Handy–Bessis bounds for the potential 0.5r⁶ (two dimensions, ℓ = 1)

A particle in two dimensions has H = ½p² + V(r), with V = 0.5r⁶ and ħ = m = 1. Its angular momentum is ℓ = 1. Bound the lowest level of this sector, E₀.

Bounds, including derived ones, are rounded outwards (lower ones down, upper ones up). Widths and widening factors come from the printed numbers.

The reduced radial function u obeys −0.5u″ + Uu = Eu, with U = 0.375r⁻² + 0.5r⁶, and vanishes at the origin like r^(3/2). The lowest state has no node, so μₜ = ∫rᵗ Gu dr, with G = r^(3/2), are the moments of a positive measure. For a test function Gh, (H − E)Gh = GR with
  R = −0.5h″ − 1.5r⁻¹h′ + (0.5r⁶ − E)h.
At E = E₀, ∫GRu dr = 0. Taking h = rᵗ gives
  0.5μₜ₊₆ − Eμₜ − 0.5t(t + 2)μₜ₋₂ = 0
With μ₀ = 1, in terms of E, μ₁, μ₋₁, μ₂ and μ₃,
  μ₆ = 2E
  μ₇ = 2Eμ₁ + 3μ₋₁
  μ₈ = 8 + 2Eμ₂
  μ₉ = 15μ₁ + 2Eμ₃

Their Hankel matrix must be positive, also when weighted by r⁻¹. For instance,
  μ₄μ₆ − μ₅² = 2Eμ₄ − μ₅² ≥ 0
  μ₅μ₇ − μ₆² = −4E² + 2Eμ₁μ₅ + 3μ₅μ₋₁ ≥ 0
Where that fails, some h has R > 0, which the integral above forbids at E₀. At E = 2.2,
  h = r² − 4r + 4.1
  h′ = 2r − 4
  h″ = 2
  R = 0.5r⁸ − 2r⁷ + 2.05r⁶ − 2.2r² + 8.8r − 13.02 + 6r⁻¹
R is positive for r > 0, with minimum 0.11 at r ≈ 0.951. As h > 0 too, the local energy E + R/h exceeds E, and E₀ > 2.2 (Barta).
At E = 3.5,
  h = r⁴ − 5.7r³ + 10r² − 3.6r − 3.17
  h′ = 4r³ − 17.1r² + 20r − 3.6
  h″ = 12r² − 34.2r + 20
  R = 0.5r¹⁰ − 2.85r⁹ + 5r⁸ − 1.8r⁷ − 1.585r⁶ − 3.5r⁴ + 19.95r³ − 47r² + 55.35r − 28.905 + 5.4r⁻¹
R is positive for r > 0, with minimum 0.069 at r ≈ 0.508. Here h changes sign at r ≈ 1.78. Kept only where h < 0, so that hR < 0, the test function is a trial state of energy below E, so E₀ < 3.5.
The table has the best bounds found as more moments are used, each with an exactly checked h. Diagonalization guides the search for E. The interval's width is relative to the first excitation energy in this sector, E₁ − E₀ ≈ 5.87.

moments up to | matrix size | E₀ | width | seconds
r⁶ | 4 | ≥ −0.1 | — | 0.04
r⁸ | 5 | ≥ 2.4 | — | 0.06
r¹⁰ | 6 | [2.71, 3.39] | 0.12 | 0.08
r¹² | 7 | [3.08, 3.26] | 0.031 | 0.1
r¹⁴ | 8 | [3.128, 3.173] | 0.0077 | 0.1
r¹⁶ | 9 | [3.142, 3.1537] | 0.0020 | 0.1
r²⁰ | 11 | [3.14882, 3.14938] | 9.5×10⁻⁵ | 0.2
r²⁴ | 13 | [3.149226, 3.1492526] | 4.5×10⁻⁶ | 0.3
r²⁸ | 15 | [3.1492471, 3.14924829] | 2.0×10⁻⁷ | 0.4

With moments up to r¹²: leaving out the matrix weighted by r⁻¹ widens the interval to [2.4, 3.31], by a factor of 5.1. Any positive factor may multiply both the measure and the test function, which changes the recursion. With moments up to r¹², and factors scaled to the diagonalized state's size:

factor | E₀ | width
exp(−r) | [2.97, 3.198] | 0.039
exp(−2r) | [3.02, 3.29] | 0.046
exp(−6r) | [2.73, 3.42] | 0.12
exp(−0.5r²) | [3.06, 3.174] | 0.019
exp(−r²) | [3.133, 3.22] | 0.015
exp(−3r²) | [2.94, 3.7] | 0.13

With the factor exp(−r²),
  R = −0.5h″ + (2r − 1.5r⁻¹)h′ + (0.5r⁶ − 2r² + 4 − E)h
  0.5μₜ₊₆ − 2μₜ₊₂ + [2(t + 2) − E]μₜ − 0.5t(t + 2)μₜ₋₂ = 0
At E = 3.13,
  h = r⁶ − 4r⁵ + 5.4r⁴ − 4.3r³ + 2.65r² − 0.46r + 3.82
  h′ = 6r⁵ − 20r⁴ + 21.6r³ − 12.9r² + 5.3r − 0.46
  h″ = 30r⁴ − 80r³ + 64.8r² − 25.8r + 5.3
  R = 0.5r¹² − 2r¹¹ + 2.7r¹⁰ − 2.15r⁹ − 0.675r⁸ + 7.77r⁷ + 3.98r⁶ − 34.88r⁵ + 18.598r⁴ + 41.379r³ − 59.5345r² + 30.9298r − 7.2766 + 0.69r⁻¹
R is positive for r > 0, with minimum 0.0015 at r ≈ 1.16. Also h > 0, so E₀ > 3.13.
At E = 3.25,
  h = r⁶ − 10r⁵ + 34r⁴ − 40r³ + 20r² − 7.6r − 21
  h′ = 6r⁵ − 50r⁴ + 136r³ − 120r² + 40r − 7.6
  h″ = 30r⁴ − 200r³ + 408r² − 240r + 40
  R = 0.5r¹² − 5r¹¹ + 17r¹⁰ − 20r⁹ + 8r⁸ + 16.2r⁷ − 65.75r⁶ − 27.5r⁵ + 233.5r⁴ − 79.8r³ − 271r² + 279.1r − 95.75 + 11.4r⁻¹
R is positive for r > 0, with minimum 0.19 at r ≈ 1.42. Here h changes sign at r ≈ 1.82, so E₀ < 3.25.

moments up to | E₀ with this factor | width | seconds
r⁶ | ≥ 2.4 | — | 0.05
r⁸ | [2.4, 3.8] | 0.24 | 0.06
r¹⁰ | [2.92, 3.31] | 0.066 | 0.08
r¹² | [3.133, 3.22] | 0.015 | 0.1
r¹⁴ | [3.134, 3.1529] | 0.0032 | 0.1
r¹⁶ | [3.1478, 3.1515] | 6.3×10⁻⁴ | 0.1
r²⁰ | [3.14911, 3.149282] | 2.9×10⁻⁵ | 0.2
r²⁴ | [3.1492432, 3.1492497] | 1.1×10⁻⁶ | 0.3
r²⁸ | [3.14924786, 3.14924813] | 4.6×10⁻⁸ | 0.4

E₀ is concave in the coefficient of r⁶ in V, with slope ⟨r⁶⟩. The same method gives E₀ ≥ 3.0501943 at 0.44 and E₀ ≥ 3.2397488 at 0.56. The chords to E₀ ≤ 3.14924813 at 0.5 put ⟨r⁶⟩ in [1.50, 1.66], and diagonalization gives 1.57.

Perturbation theory about the oscillator 2r², whose lowest state is r^(3/2) exp(−r²), multiplies that state by 1 + h₁ + h₂ + …, with
  h₁ = (3r² − 3r⁴ − r⁶)/24
  h₂ = (9630r² + 3330r⁴ + 810r⁶ + 375r⁸ + 156r¹⁰ + 20r¹²)/23040
Its partial sums, of the terms as rounded, compare with the best bounds on E₀ as follows.

order | energy term | sum | (sum − nearer bound)/(E₁ − E₀)
0 and 1 | 3.5 | 3.500 | 0.060
2 | −107/64 ≈ −1.672 | 1.828 | −0.23
3 | 10.25 | 12.078 | 1.5
4 | ≈ −99.542 | −87.464 | −15

Let E* be the lowest level for ℓ = 2. With test functions r^(5/2) exp(−r²) h,
  R = −0.5h″ + (2r − 2.5r⁻¹)h′ + (0.5r⁶ − 2r² + 6 − E)h
  0.5μₜ₊₆ − 2μₜ₊₂ + [2(t + 3) − E]μₜ − 0.5t(t + 4)μₜ₋₂ = 0
  μ₆ = −12 + 2E + 4μ₂
  μ₇ = −16μ₁ + 2Eμ₁ + 5μ₋₁ + 4μ₃
  μ₈ = 12 − 20μ₂ + 2Eμ₂ + 4μ₄
At E = 5.2,
  h = r⁴ − 4.7r³ + 7r² − 4.5r + 2.9
  h′ = 4r³ − 14.1r² + 14r − 4.5
  h″ = 12r² − 28.2r + 14
  R = 0.5r¹⁰ − 2.35r⁹ + 3.5r⁸ − 2.25r⁷ − 0.55r⁶ + 9.4r⁵ − 5.2r⁴ − 22.96r³ + 11.8r² + 36.75r − 39.68 + 11.25r⁻¹
R is positive for r > 0, with minimum 0.025 at r ≈ 1.24. Also h > 0, so E* > 5.2.
At E = 5.9,
  h = r⁴ + 20r² − 30r − 20
  h′ = 4r³ + 40r − 30
  h″ = 12r² + 40
  R = 0.5r¹⁰ + 10r⁸ − 15r⁷ − 12r⁶ − 31.9r⁴ + 60r³ + 106r² − 63r − 122 + 75r⁻¹
R is positive for r > 0, with minimum 2.2 at r ≈ 0.785. Here h changes sign at r ≈ 1.78, so E* < 5.9.
Moments up to r²⁸ put E* in [5.41099260, 5.41099287], and E* − E₀ in [2.26174447, 2.26174501].